Weighted cluster bounds for the Hubbard model of polythiophene

An infinite chain of C4H2S units is modelled by one π orbital on each of the sites A, B, C, D (carbon); E (sulfur). Each cell's bonds, with the far end's cell offset in brackets, are of four types:
  α: A–B, C–D, with t = 2.6
  β: B–C, with t = 2.2
  γ: D–A(1), with t = 2.2
  δ: A–E, D–E, with t = 1.7
Coordination numbers are 3 for A and D, and 2 for B, C and E.

  H = −Σ_bonds t T_ij + Σ_sites (U/2) q_i²,

with T_ij = Σ_σ (c†_iσ c_jσ + h.c.) and q_i = n_i − Z_i. Here U = 8; Z = 1 on A, B, C and D; Z = 2 on E. Energies are in eV. There are n = 6/5 electrons per site, or 6 per cell, and e is the ground-state energy per site. How well do clusters of 2 to 7 sites, and stars, bound e from below?

Bounds are rounded outwards (lower ones down, upper ones up), and levels are rounded down unless marked “about”. Unless stated otherwise, gaps and percentages come from the printed numbers.

Single bonds. Sharing each site's terms equally among its bonds writes H − μ Σ q_i, with μ = 5, as a sum of two-site operators h.
  α, 2 per cell (1 = A, 2 = B): h = −2.6 T_12 + (4/3) q_1² + 2 q_2² − (5/3) q_1 − 2.5 q_2. With N = 0 to 4 electrons the lowest levels are 7.5, 3.75 − 0.05√2929 ≥ 1.0439, −3.8278, −3.0181 and −5/6.
  β, 1 per cell (1 = B, 2 = C): h = −2.2 T_12 + 2(q_1² + q_2²) − 2.5(q_1 + q_2). The levels are 9, 2.3, 2 − 0.4√146 ≥ −2.8333, −2.7 and −1.
  γ, 1 per cell (1 = D, 2 = A): h = −2.2 T_12 + (4/3)(q_1² + q_2²) − (5/3)(q_1 + q_2). The levels are 6, 0.8, 4/3 − (2/15)√1189 ≥ −3.2643, −38/15 and −2/3.
  δ, 2 per cell (1 = A, 2 = E): h = −1.7 T_12 + (4/3) q_1² + 2 q_2² − (5/3) q_1 − 2.5 q_2. The levels are 16, 7.0169, 1.0454, −0.6056 and −1/3.
A cell has ⟨Σ q_i⟩ = 0, so e ≥ [2 × (−3.8278) − 2.8333 − 3.2643 + 2 × (−0.6056)]/5 ≥ −2.9929.

Stars. Give each site its own terms, with μ = 0.5, and half of each of its bonds. Its neighbours then enter through a single orbital 2, with hopping ½√(Σt²).
  A and D: Σt² = 2.6² + 2.2² + 1.7², so h = −√3.6225 T_12 + 4 q_1² − 0.5 q_1, with lowest levels 4.5, 2.25 − 0.15√386 ≥ −0.6971, −2.3107, 1.75 − 0.05√2674 ≥ −0.8356 and 3.5 for N = 0 to 4.
  B and C: Σt² = 2.6² + 2.2², so h = −√2.9 T_12 + 4 q_1² − 0.5 q_1, with lowest levels 4.5, 2.25 − 0.35√65 ≥ −0.5718, −1.9601, 1.75 − 0.15√265 ≥ −0.6919 and 3.5 for N = 0 to 4.
  E: Σt² = 2 × 1.7², so h = −√1.445 T_12 + 4 q_1² − 0.5 q_1, with lowest levels 17, 4.3854, −0.5871, 2.25 − 0.05√2603 ≥ −0.3010 and 0 for N = 0 to 4.
So e ≥ [2 × (−2.3107) + 2 × (−1.9601) − 0.5871]/5 ≥ −1.8258.

Upper bounds come from trial states. Uncorrelated sites, filled at random so as to minimize just the on-site terms, have energy 0. A Hartree–Fock state (local spins up to 0.32, hardly any net spin) gives e ≤ −1.2167. Matrix-product states of bond dimension 16, 40 and 100 give e ≤ −1.4576, −1.4626 and −1.4628. A gap is the distance from a lower bound to −1.4628, relative to the energy 1.4628 gained over the uncorrelated sites.

Anderson's clusters. Averaging a ground state over the lattice's symmetries keeps its energy and gives equivalent terms equal means. The equivalent sites are A ~ D and B ~ C. So if a cluster operator h has the same total coefficient, for each type of term, as one cell of H − μ Σ q_i, then 5e = ⟨h⟩, which is at least the lowest level λ of h over all sectors of particle number and Sᶻ. Each bound has its own best μ, and a cluster's means refer to a mixture of the lowest states of h with the right density. Several clusters (I, II, …) may share h, and then their λ add. In equal sharing, each of them counts once for every symmetric copy that it has per cell. The table gives the lower bound on e when each total is shared equally, and when the shares are optimized. Sites are named by position, so B1 is site B of cell 1.
row | sites | shape | bonds | largest sector | equal weights | optimized | gap | seconds
(a) | A0 B0 C0; D0 E0 A1; C0 D0 A1 | path; path; path | 1α 1β; 1γ 1δ; 1α 1γ | 9 | −2.1861 | −1.9516 | 33% | 0.4
(b) | A0 B0 C0; D0 E0 A1; A0 D0 E0 | path; path; path | 1α 1β; 1γ 1δ; 2δ | 9 | −2.4660 | −2.1740 | 49% | 0.4
(c) | C0 D0 E0 A1; A0 B0 C0 D0; A0 B0 D0 E0 | star; path; path | 1α 1γ 1δ; 2α 1β; 1α 2δ | 36 | −2.1018 | −1.7282 | 18% | 0.8
(d) | B0 C0 D0 E0 A1; A0 B0 C0 D0 E0 | tree; 5-ring | 1α 1β 1γ 1δ; 2α 1β 2δ | 100 | −1.9047 | −1.6903 | 16% | 1
(e) | A0 B0 C0 D0 E0 A1 | 5-ring, one dangling site | 2α 1β 1γ 2δ | 400 | −1.6805 | −1.5583 | 6.5% | 0.7
(f) | A0 B0 C0 D0 E0 A1 B1 | 5-ring, two dangling sites | 3α 1β 1γ 2δ | 1225 | −1.6490 | −1.5440 | 5.6% | 3
(g) | D0 A1 B1 C1 D1 E1 A2 | 5-ring, two dangling sites | 2α 1β 2γ 2δ | 1225 | −1.6638 | −1.5374 | 5.1% | 1
Optimized, (e) with 6 sites beats every equal-weight row.

Number the sites as listed, from 1. Row (a) has bonds α 12, β 23 in I, γ 13, δ 12 in II and α 12, γ 23 in III. Its optimized weights, at μ = 1.56, round to
  h on I = −2.63 T_12 − 2.2 T_23 + 1.23 q_1² + 5.87 q_2² + 0.77 q_3² − 0.57 q_1 − 1.91 q_2 − 0.46 q_3.
  h on II = −0.12 T_13 − 3.4 T_12 + 0.93 q_1² + 0.05 q_3² + 4 q_2² − 1.32 q_1 + 0.08 q_3 − 1.56 q_2.
  h on III = −2.57 T_12 − 2.08 T_23 + 5.36 q_2² + 0.43 q_3² + 1.36 q_1² − 1.11 q_2 − 0.2 q_3 − 0.75 q_1.
With 0, 1, 2, … electrons the lowest levels are about 10.81, 1.51, −2.94, −4.021, −4.026, −1.15, 4.93 on I; 21.34, 6.84, −1.62, −1.778, −1.776, −1.57, −0.26 on II; 9.21, 1.07, −3.18, −3.960, −3.956, −1.08, 5.09 on III. The proved minima give e ≥ [−4.0259 − 1.7782 − 3.9601]/5 ≥ −1.9529. A separate certificate, not shown, has less rounded coefficients, and its own minima over all particle numbers give −1.9516.

Row (d) has bonds α 23, β 12, γ 35, δ 34 in I and α 12 34, β 23, δ 15 45 in II. Its optimized weights, at μ = 0.32, round to
  h on I = −5.09 T_23 − 2.22 T_12 − 2.2 T_35 − 2.22 T_34 + 7.11 q_3² + 0.54 q_5² + 0.85 q_1² + 7.16 q_2² + 2.38 q_4² − 0.7 q_3 + 0.29 q_5 − 0.64 q_2 + 0.83 q_4.
  h on II = −0.11(T_12 + T_34)/2 + 0.02 T_23 − 1.18(T_15 + T_45)/2 + 0.35(q_1² + q_4²)/2 − 0.01(q_2² + q_3²)/2 + 1.62 q_5² − 0.23(q_1 + q_4)/2 − 1.15 q_5.
The levels are about 24.57, 10.95, 1.23, −4.40, −6.62, −7.53, −8.062, −6.96, −5.46, 2.44, 14.61 on I; 9.35, 3.22, 0.08, −0.21, −0.390, −0.390, −0.393, −0.387, −0.384, −0.19, 0.11 on II. The proved minima give e ≥ [−8.0621 − 0.3930]/5 ≥ −1.6911. A separate certificate with less rounded coefficients gives −1.6903.

Row (e) has bonds α 12 34, β 23, γ 46, δ 15 45. Its optimized weights, at μ = 0.61, round to
  h = −1.13 T_12 − 4.07 T_34 − 2.2 T_23 − 2.2 T_46 − 1.06 T_15 − 2.34 T_45 + 0.61 q_1² + 7.5 q_4² − 0.11 q_6² + 2.85 q_2² + 5.15 q_3² + 4 q_5² − 0.26 q_1 − 0.88 q_4 − 0.08 q_6 − 0.46 q_2 − 0.76 q_3 − 0.61 q_5.
The levels are about 35.66, 21.38, 9.44, 2.10, −2.74, −6.02, −7.63, −7.791, −7.794, −6.38, −3.64, 3.10, 13.56. The proved minimum gives e ≥ −7.7944/5 ≥ −1.5589. A separate certificate with less rounded coefficients gives −1.5583.

Row (g) has bonds α 23 45, β 34, γ 12 57, δ 26 56. In its certificate, at μ = 0.9, h is the sum over rows of the coefficient times the average of the operators.
operators | equal share | mean at equal shares (uncertified) | optimized coefficient, rounded
q_i² on A and D, total 8:
  q_1², q_7² | 1/2 | 0.07 | 0.38
  q_2², q_5² | 1/2 | 0.33 | 7.62
q_i on A and D, total −1.8:
  q_1, q_7 | 1/2 | 0.01 | −0.53
  q_2, q_5 | 1/2 | −0.01 | −1.27
The terms that leave no choice add −5.2(T_23 + T_45)/2 − 2.2 T_34 − 2.2(T_12 + T_57)/2 − 3.4(T_26 + T_56)/2 + 8(q_3² + q_4²)/2 + 4 q_6² − 1.8(q_3 + q_4)/2 − 0.9 q_6.
The levels are about 37.40, 23.78, 14.15, 7.05, 1.51, −3.13, −6.48, −7.14, −7.687, −7.683, −7.57, −4.78, −0.66, 5.30, 12.40. The proved minimum gives e ≥ −7.6867/5 ≥ −1.5374. Equal weights let ⟨q_2²⟩ exceed ⟨q_1²⟩ by 0.26, and the optimum brings both to about 0.29.

Reweighting (g) gains 0.1264, or 63% of its gap at equal weights. By the unrounded bounds of separate runs, reweighting only q_i² gives 98% of that gain and only q_i gives under 1%.

The gap 0.0746 of (g) splits among the terms of H by the difference of their uncertified means:
term | coefficient per site | mean in the bound | in the best trial state | part of the gap
T_ij on α bonds | −1.04 | 1.2942 | 1.3922 | −0.1019
T_ij on β bonds | −0.44 | 0.9586 | 0.7843 | 0.0767
T_ij on γ bonds | −0.44 | 0.9803 | 0.6390 | 0.1502
T_ij on δ bonds | −0.68 | 0.5072 | 0.5073 | −0.0001
q_i² on A and D | 1.6 | 0.2905 | 0.2750 | −0.0248
q_i² on B and C | 1.6 | 0.2810 | 0.2650 | −0.0256
q_i² on E | 0.8 | 0.1153 | 0.1156 | 0.0002
These approximate parts add up to 0.0747.

Result: −1.5374 ≤ e ≤ −1.4628 eV, a gap of 5.1%. The lower bound comes from row (g), as worked above. The best mean-field energy found, −1.2167, is too high by 0.2461 to 0.3207.